Ground-state positivity for the transverse-field Ising model on a triangle with a tail

Each site has a spin ½ with Pauli matrices X, Y, Z, and a string is a product of these. Without a trial state, bound ⟨O⟩ from below in every ground state, for
  (a) H = Z₁Z₂ + Z₁Z₃ + Z₂Z₃ + Z₃Z₄ − 2X₁ − 2X₂ − 2X₃ − 2X₄
    O = −Z₃Z₄
  (b) H = −Z₁Z₂ − Z₁Z₃ − Z₂Z₃ − Z₃Z₄ − X₁ − X₂ − X₃ − X₄
    O = X₂
  (c) H = −Z₁Z₂ − Z₁Z₃ − Z₂Z₃ − Z₃Z₄ − 2X₁ − 2X₂ − 2X₃ − 2X₄
    O = X₃
  (d) H = Z₁Z₂ + 3Z₁Z₃ + 3Z₂Z₃ + Z₃Z₄ − 2X₁ − 2X₂ − 2X₃ − 2X₄
    O = −Z₃Z₄

Lower bounds are rounded down. Percentages come from the rounded numbers as printed.

(a) No operator A can lower a ground state's energy E₀, so ⟨A†[H, A]⟩ = ⟨A†(H − E₀)A⟩ ≥ 0. Write Re for the Hermitian part. Squares have nonnegative means in any state. A commutator with H has mean 0 in any eigenstate. Take
  A₁ = 4X₄ − iZ₃Y₄
    [H, A₁] = 8iZ₃Y₄ − 2X₄ + 4Y₃Y₄ − 4Z₃Z₄
    Re(A₁†[H, A₁]) = −16 − 34Z₃Z₄ + 4X₃ + 4X₄
  A₂ = 6Z₃Z₄ + 2X₃ − 3iY₃Z₄ − 4iZ₃Y₄
    A₂†A₂ = 65 − 36X₃ − 48X₄ + 12Z₃Z₄ − 16Y₃Y₄ + 24X₃X₄
  i[H, Z₃Y₄]/2 = X₄ − 2Y₃Y₄ + 2Z₃Z₄, whose mean is 0
Let W = 14Re(A₁†[H, A₁]) + A₂†A₂ − 8(i[H, Z₃Y₄]/2), and compare it with O term by term:
operator | coefficient in W | in 480·O
Z₃Z₄ | 14·(−34) + 12 − 8·2 = −480 | −480
X₃ | 14·4 − 36 = 20 | 0
X₄ | 14·4 − 48 − 8 = 0 | 0
Y₃Y₄ | −16 − 8·(−2) = 0 | 0
X₃X₄ | 24 | 0
1 | 14·(−16) + 65 = −159 | 0
So 480·O = W + 159 − 20X₃ − 24X₃X₄. As ⟨W⟩ ≥ 0 and no string's mean exceeds 1 in size, ⟨O⟩ ≥ (159 − 20 − 24)/480 = 23/96 ≥ 0.2395.

Numerically (uncertified) the mean is 0.250, of which the bound proves 96%.

(b) Take
  A₁ = 2Z₂ − iY₂
    [H, A₁] = 2Z₁X₂ + 2X₂Z₃ + 4iY₂ − 2Z₂
    Re(A₁†[H, A₁]) = −8 + 2Z₁Z₂ + 2Z₂Z₃ + 10X₂
  A₂ = 9Y₂ + 4iZ₂ − 4iZ₁X₂ − 4iX₂Z₃
    A₂†A₂ = 129 − 72X₂ − 72Z₁Z₂ − 72Z₂Z₃ + 32Z₁Z₃
Let W = 36Re(A₁†[H, A₁]) + A₂†A₂:
operator | in W | in 288·O
X₂ | 36·10 − 72 = 288 | 288
Z₁Z₂ | 36·2 − 72 = 0 | 0
Z₂Z₃ | 36·2 − 72 = 0 | 0
Z₁Z₃ | 32 | 0
1 | 36·(−8) + 129 = −159 | 0
So 288·O = W + 159 − 32Z₁Z₃. Thus ⟨O⟩ ≥ (159 − 32)/288 = 127/288 ≥ 0.4409.

Numerically the mean is 0.632, of which the bound proves 70%.

(c) Take
  A₁ = Y₃ + 2iZ₃
    [H, A₁] = 2iZ₁X₃ + 2iZ₂X₃ + 2iX₃Z₄ − 4iZ₃ − 8Y₃
    Re(A₁†[H, A₁]) = −16 + 2Z₁Z₃ + 2Z₂Z₃ + 2Z₃Z₄ + 20X₃
Let W = Re(A₁†[H, A₁]):
operator | in W | in 20·O
X₃ | 20 | 20
Z₁Z₃ | 2 | 0
Z₂Z₃ | 2 | 0
Z₃Z₄ | 2 | 0
1 | −16 | 0
So 20·O = W + 16 − 2Z₁Z₃ − 2Z₂Z₃ − 2Z₃Z₄. Thus ⟨O⟩ ≥ (16 − 2 − 2 − 2)/20 = 1/2 = 0.5.

Numerically the mean is 0.878, of which the bound proves 57%.

(d) Take
  A₁ = 7Y₄ + 2iZ₃X₄ + 7iZ₄
    [H, A₁] = −14iZ₃X₄ − 32Y₄ − 8Y₃X₄ − 28iZ₄
    Re(A₁†[H, A₁]) = −448 − 162Z₃Z₄ + 16X₃ + 420X₄ − 56Y₃Y₄
  A₂ = 5 − 5X₄ + iY₃Z₄
    A₂†A₂ = 51 − 50X₄ − 10Y₃Y₄
  i[H, Z₃Y₄]/2 = X₄ − 2Y₃Y₄ + 2Z₃Z₄, whose mean is 0
Let W = Re(A₁†[H, A₁]) + 7A₂†A₂ − 63(i[H, Z₃Y₄]/2):
operator | in W | in 288·O
Z₃Z₄ | −162 − 63·2 = −288 | −288
X₃ | 16 | 0
X₄ | 420 + 7·(−50) − 63 = 7 | 0
Y₃Y₄ | −56 + 7·(−10) − 63·(−2) = 0 | 0
1 | −448 + 7·51 = −91 | 0
So 288·O = W + 91 − 16X₃ − 7X₄. Thus ⟨O⟩ ≥ (91 − 16 − 7)/288 = 17/72 ≥ 0.2361.

Numerically the mean is 0.310, of which the bound proves 76%.